The best shape of cluster for the two-orbital Kanamori model on the square lattice at n = 2

Spin-½ electrons move on an infinite two-dimensional lattice. Each site i also has a second orbital, labelled i′. The bond vectors, in the lattice basis, are (1,0), (0,1). Each site has four bonds.

  H = Σ_bonds [−t T_ij − t′ T_i′j′] + Σ_sites [(U/2) q_i² + (U₂/2) q_i′² + U′ q_i q_i′ − J_H(2 S_i·S_i′ + (1/2) q_i q_i′ − P_ii′)],

with T_ij = Σ_σ (c†_iσ c_jσ + h.c.), q_i = n_i − 1, S_i the spin at i and P_ij = c†_i↑ c†_i↓ c_j↓ c_j↑ + h.c. Here t = 1, t′ = 0.5, U = 2, U₂ = 2, U′ = 1.6 and J_H = 0.2. There are n = 2 electrons per site, and e is the ground-state energy per site.

Which of these clusters of four sites gives the highest lower bound on e? Sites are named by position, so 10 is the site at (1,0).
  (a) 01 02 10 11
  (b) 00 01 02 11
  (c) 00 01 10 11

Bounds are rounded outwards (lower ones down, upper ones up), and a tiny safety margin can shift even round values. Gaps come from the printed numbers.

Averaging a ground state over the lattice's symmetries keeps its energy and gives equivalent terms equal means. So if a cluster operator h has the same total coefficient, for each type of term, as one cell of H, then e = ⟨h⟩, which is at least the lowest level λ of h over all sectors of particle number and Sᶻ. Particle–hole symmetry makes a chemical potential unnecessary. A cluster's means refer to the lowest state of h, or to a mixture if there are several. A cell has two bonds, so with the sites numbered as listed, equal weights are:
cluster | bonds | shape | weight of a bond | of a site
(a) | 12 14 34 | path | 2/3 | 1/4
(b) | 12 23 24 | star | 2/3 | 1/4
(c) | 12 13 24 34 | 4-ring | 1/2 | 1/4

Upper bounds come from trial states. Uncorrelated sites, filled at random so as to minimize just the on-site terms, have energy −0.1. A Hartree–Fock state in a doubled cell (local spins up to 0.36 per orbital, hardly any net spin) gives e ≤ −1.5662. Separate strips holding 4/5 of the bonds, in matrix-product states of bond dimension 50, give e ≤ −1.0362. A gap is the distance from a lower bound to −1.5662, relative to the energy −0.1 + 1.5662 = 1.4662 gained over the uncorrelated sites.

N lists the particle numbers in one optimal mixture, with uncertified probabilities.
cluster | equal weights | optimized weights | gap | N | seconds
(a) | −3.6468 | −3.3991 | 125% | 8 | 9
(b) | −2.9157 | −2.6901 | 77% | 6 (0.012), 7 (0.108), 8 (0.759), 9 (0.108), 10 (0.012), others (0.001) | 29
(c) | −2.4281 | −2.4281 | 59% | 8 | 3

Cluster (c) is best either way. Here a cluster with more bonds always gives the better optimized bound. Reweighting helps (a) most, by 0.2477.

The weights of (a) round to
  h = −(T_12 + T_34)/2 − T_14 − 0.5(T_1′2′ + T_3′4′)/2 − 0.5 T_1′4′ + 0.18(P_11′ + P_44′)/2 + 0.02(P_22′ + P_33′)/2 − 0.36(S_1·S_1′ + S_4·S_4′)/2 − 0.04(S_2·S_2′ + S_3·S_3′)/2 + 0.87(q_1² + q_4²)/2 + 0.13(q_2² + q_3²)/2 + 0.88(q_1′² + q_4′²)/2 + 0.12(q_2′² + q_3′²)/2 + 1.3(q_1 q_1′ + q_4 q_4′)/2 + 0.2(q_2 q_2′ + q_3 q_3′)/2.
With 0, 1, 2, … electrons the lowest levels are about 3.50, 1.29, −0.58, −1.69, −2.49, −2.84, −3.13, −3.29, −3.399, −3.29, −3.13, −2.84, −2.49, −1.69, −0.58, 1.29, 3.50. The proved minimum gives e ≥ −3.3991.

The weights of (b) round to
  h = −2(T_12 + T_23 + T_24)/3 − (T_1′2′ + T_2′3′ + T_2′4′)/3 + 0.2 P_22′ − 0.4 S_2·S_2′ + q_2² + q_2′² + 1.5 q_2 q_2′.
The levels are about 3.50, 0.55, −1.18, −2.18, −2.690, −2.690, −2.690, −2.690, −2.690, −2.690, −2.690, −2.690, −2.690, −2.18, −1.18, 0.55, 3.50. The proved minimum gives e ≥ −2.6901.

For (c) the weights round to
  h = −2(T_12 + T_13 + T_24 + T_34)/4 − (T_1′2′ + T_1′3′ + T_2′4′ + T_3′4′)/4 + 0.2(P_11′ + P_22′ + P_33′ + P_44′)/4 − 0.4(S_1·S_1′ + S_2·S_2′ + S_3·S_3′ + S_4·S_4′)/4 + (q_1² + q_2² + q_3² + q_4²)/4 + (q_1′² + q_2′² + q_3′² + q_4′²)/4 + 1.5(q_1 q_1′ + q_2 q_2′ + q_3 q_3′ + q_4 q_4′)/4.
The levels are about 3.50, 1.87, 0.36, −0.60, −1.46, −1.80, −2.13, −2.28, −2.428, −2.28, −2.13, −1.80, −1.46, −0.60, 0.36, 1.87, 3.50. The proved minimum gives e ≥ −2.4281.

The gap 0.8619 of (c) splits among the terms of H by the difference of their uncertified means:
term | coefficient per site | mean in the bound | in the best trial state | part of the gap
T_ij | −2 | 0.975 | 0.769 | 0.412
T_i′j′ | −1 | 0.933 | 0.643 | 0.290
q_i² | 1 | 0.303 | 0.401 | 0.098
q_i q_i′ | 1.5 | −0.036 | 0.000 | 0.054
Three smaller terms, not listed, make up 0.008.

Two shapes can share H, each adding its own λ. Pairing (c) with (b) gains nothing at this precision. No other pair was tried.

Result: −2.4281 ≤ e ≤ −1.5662, a gap of 59%. The lower bound comes from cluster (c), as worked above.

With U, U₂, U′ and J_H set to zero, the optimized bounds become (a) −4.2427, (b) −3.4642 and (c) −3.0001, so the lead is unchanged.